Particular solutions in a convex triangle

The vertices are A(0, 0), B(5, 1) and C(1, 2), anticlockwise. Enclose the lowest eigenvalues of the continuum −∇² with hard walls.

Bounds are rounded outwards (lower ones down, upper ones up), and the relative error ε is rounded up.

In polar coordinates about a corner, with θ = 0 on the next side and continuous across the polygon, write [ν] = J_ν(2.54r) sin νθ. If ν is a multiple of 180°/angle, this vanishes on both adjacent sides. The sum u of the terms below solves −∇²u = 2.54²u exactly, and is fitted to be small on the walls. Every fit starts from an accurate finite-element estimate of the level.

corner | angle | terms | r, θ at (1.6, 1) | value there
A | 52.13° | 0.03[3.453] + 0.02[6.906] | 1.887, 20.7° | 0.0124
B | 25.35° | 0.01[7.102] | 3.400, 14.0° | 0.0033
C | 102.53° | 1.97[1.756] − 0.54[3.511] + 0.84[5.267] + 0.25[7.022] | 1.166, 57.5° | 0.9841

side | u at its midpoint, corner by corner | proved bound on its size along the side
AB | −0.016 | 0.022
BC | −0.0002 | 0.0022
CA | −0.00047 | 0.0011

On the disc of radius 0.65 about (1.6, 1), the angular mean of u is 1.000 J₀(2.54r), whose square integrates to 1.000²π×0.65²(J₀² + J₁²), with J₀ = 0.426 and J₁ = 0.574 at the rim. So ‖u‖ ≥ 0.823. Then ε = (wall maximum)√area/‖u‖ ≤ 0.022√4.5/0.823 ≤ 0.057, and Moler–Payne puts a level between 2.54²/(1 ± ε), in [6.10, 6.85]. It is λ₁, since finite elements prove λ₂ ≥ 11.2. Longer sums, with the wavenumber refitted, give:

terms | relative error ε | lower | upper | time
8 | 0.022 | 6.30 | 6.60 | 70 ms
16 | 0.00088 | 6.440 | 6.453 | 0.1 s
24 | 9.3×10⁻⁵ | 6.4459 | 6.4472 | 0.2 s
32 | 2.1×10⁻⁵ | 6.44643 | 6.44671 | 0.2 s
40 | 8.0×10⁻⁶ | 6.44651 | 6.44663 | 0.2 s
48 | 0.0018 | 6.434 | 6.459 | 0.3 s

With one corner left out and all 24 terms placed at the others, ε is 0.014 without C (ν = 1.756), 4.9×10⁻⁵ without B (ν = 7.102) and 1.6×10⁻⁵ without A (ν = 3.453).

Higher levels are enclosed in the same way, and numbered by finite-element bounds on their neighbours.

level | the one before ≤ | the next ≥ | ε, 48 terms | enclosure
2 | 6.45 | 16.2 | 3.2×10⁻⁵ | 11.31860 to 11.31933
3 | 11.4 | 19.0 | 0.00022 | 16.4616 to 16.4689
4 | 16.5 | 22.9 | 0.00021 | 19.3234 to 19.3316